Sharing the kinetic energy among the terms of the potential 0.5r + r⁴ in four dimensions

In the continuum in four dimensions, H = −∇² + V(r) (ħ = 1, mass ½), with V(r) = 0.5r + r⁴. Bound the lowest level E for ℓ = 0, ℓ = 2 and ℓ = 4 by splitting H into two one-term problems. Errors, in brackets, are relative to the kinetic energy.

Bounds are rounded outwards (lower ones down, upper ones up), and the scaled levels ε are rounded down. Errors come from the printed numbers.

Give each term a share x of T = −∇². The lowest level of a sum is at least the sum of the lowest levels, which by scaling are 0.5^(2/3) x^(1/3) ε for 0.5r and x^(2/3) ε for r⁴. Each ε is the level for coefficients of unit size. It depends on λ, where the centrifugal term is (λ² − ¼)/r². Validated node counts bound ε from below. The best shares make ⟨T⟩ equal in the pieces' own ground states. Next, λ²/r² can have its own shares y, so that a piece's kinetic part is proportional to x(−d²/dr² − 1/(4r²)) + yλ²/r², and its own λ is λ√(y/x). The best y make the pieces agree on ⟨1/r²⟩ too. Moments are uncertified, as is a piece's slack, which is its energy in the true state minus its lowest level. Errors are measured from the middle of the true level's interval.

For ℓ = 0, λ = 1, and the true level has 5.89356 < E < 5.89357, ⟨T⟩ ≈ 3.68 and ⟨1/r²⟩ ≈ 1.71. With ε = 2.87209 and 5.39422, equal shares give 1.436 + 3.398, or E ≥ 4.83 (29%), and ⟨T⟩ ≈ 0.957 and 4.53. Shares 0.0664 and 0.9336 give 0.73266 + 5.15271, or E ≥ 5.8853 (0.22%), with ⟨T⟩ ≈ 3.68 and 3.68, and ⟨1/r²⟩ ≈ 1.96 and 1.70. With both kinds of share:
term | x | y | own λ | ε | level | ⟨1/r²⟩ | share of slack
0.5r | 0.05 | 0.086 | 1.3115 | 3.1812 | 0.73829 | 1.71 | 95%
r⁴ | 0.95 | 0.914 | 0.98087 | 5.33091 | 5.15170 | 1.71 | 5%
This sums to E ≥ 5.8899 (0.10%), so y removes 56% of the error. The radial function exp(−½(r/b)²) has ⟨H⟩ ≈ 2/b² + 0.66467b + 6b⁴. At b = 0.733 that is 3.7224 + 0.4872 + 1.7321, so E ≤ 5.942 (1.3%). The radial function exp(−½(r/b)^2.4) has ⟨H⟩ ≈ 2.75087/b² + 0.574992b + 3.07746b⁴. At b = 0.864 that is 3.68504 + 0.49679 + 1.71493, so E ≤ 5.8968 (0.088%).

For ℓ = 2, λ = 3, and the true level has 13.50898 < E < 13.50899, ⟨T⟩ ≈ 8.67 and ⟨1/r²⟩ ≈ 0.691. With ε = 4.65816 and 12.8431, equal shares give 2.3291 + 8.0906, or E ≥ 10.41 (36%), and ⟨T⟩ ≈ 1.55 and 10.8. Shares 0.0379 and 0.9621 give 0.98569 + 12.51651, or E ≥ 13.5022 (0.078%), with ⟨T⟩ ≈ 8.67 and 8.67, and ⟨1/r²⟩ ≈ 0.746 and 0.689. With both kinds of share:
term | x | y | own λ | ε | level | ⟨1/r²⟩
0.5r | 0.024 | 0.0438 | 4.0528 | 5.46816 | 0.99363 | 0.691
r⁴ | 0.976 | 0.9562 | 2.9694 | 12.7183 | 12.51398 | 0.691
This sums to E ≥ 13.5076 (0.016%), so y removes 80% of the error. The radial function r² exp(−½(r/b)^2.4) has ⟨H⟩ ≈ 6.029062/b² + 0.796029b + 8.638816b⁴. At b = 0.834 that is 8.667975 + 0.663888 + 4.179443, so E ≤ 13.5114 (0.028%).

For ℓ = 4, λ = 5, and the true level has 22.367420 < E < 22.367421, ⟨T⟩ ≈ 14.5 and ⟨1/r²⟩ ≈ 0.469. With ε = 6.14867 and 21.59, equal shares give 3.07 + 13.60, or E ≥ 16.6 (40%), and ⟨T⟩ ≈ 2.05 and 18.1. Shares 0.0265 and 0.9735 give 1.15481 + 21.20687, or E ≥ 22.3616 (0.040%), with ⟨T⟩ ≈ 14.5 and 14.5, and ⟨1/r²⟩ ≈ 0.495 and 0.468. With both kinds of share:
term | x | y | own λ | ε | level | ⟨1/r²⟩
0.5r | 0.016 | 0.0293 | 6.7662 | 7.32719 | 1.163119 | 0.469
r⁴ | 0.984 | 0.9707 | 4.9661 | 21.4328 | 21.203569 | 0.469
This sums to E ≥ 22.36668 (0.0051%), so y removes 87% of the error. The radial function r⁴ exp(−½(r/b)^2.4) has ⟨H⟩ ≈ 9.59198/b² + 0.954136b + 16.20979b⁴. At b = 0.813 that is 14.51200 + 0.77571 + 7.08173, so E ≤ 22.3695 (0.014%).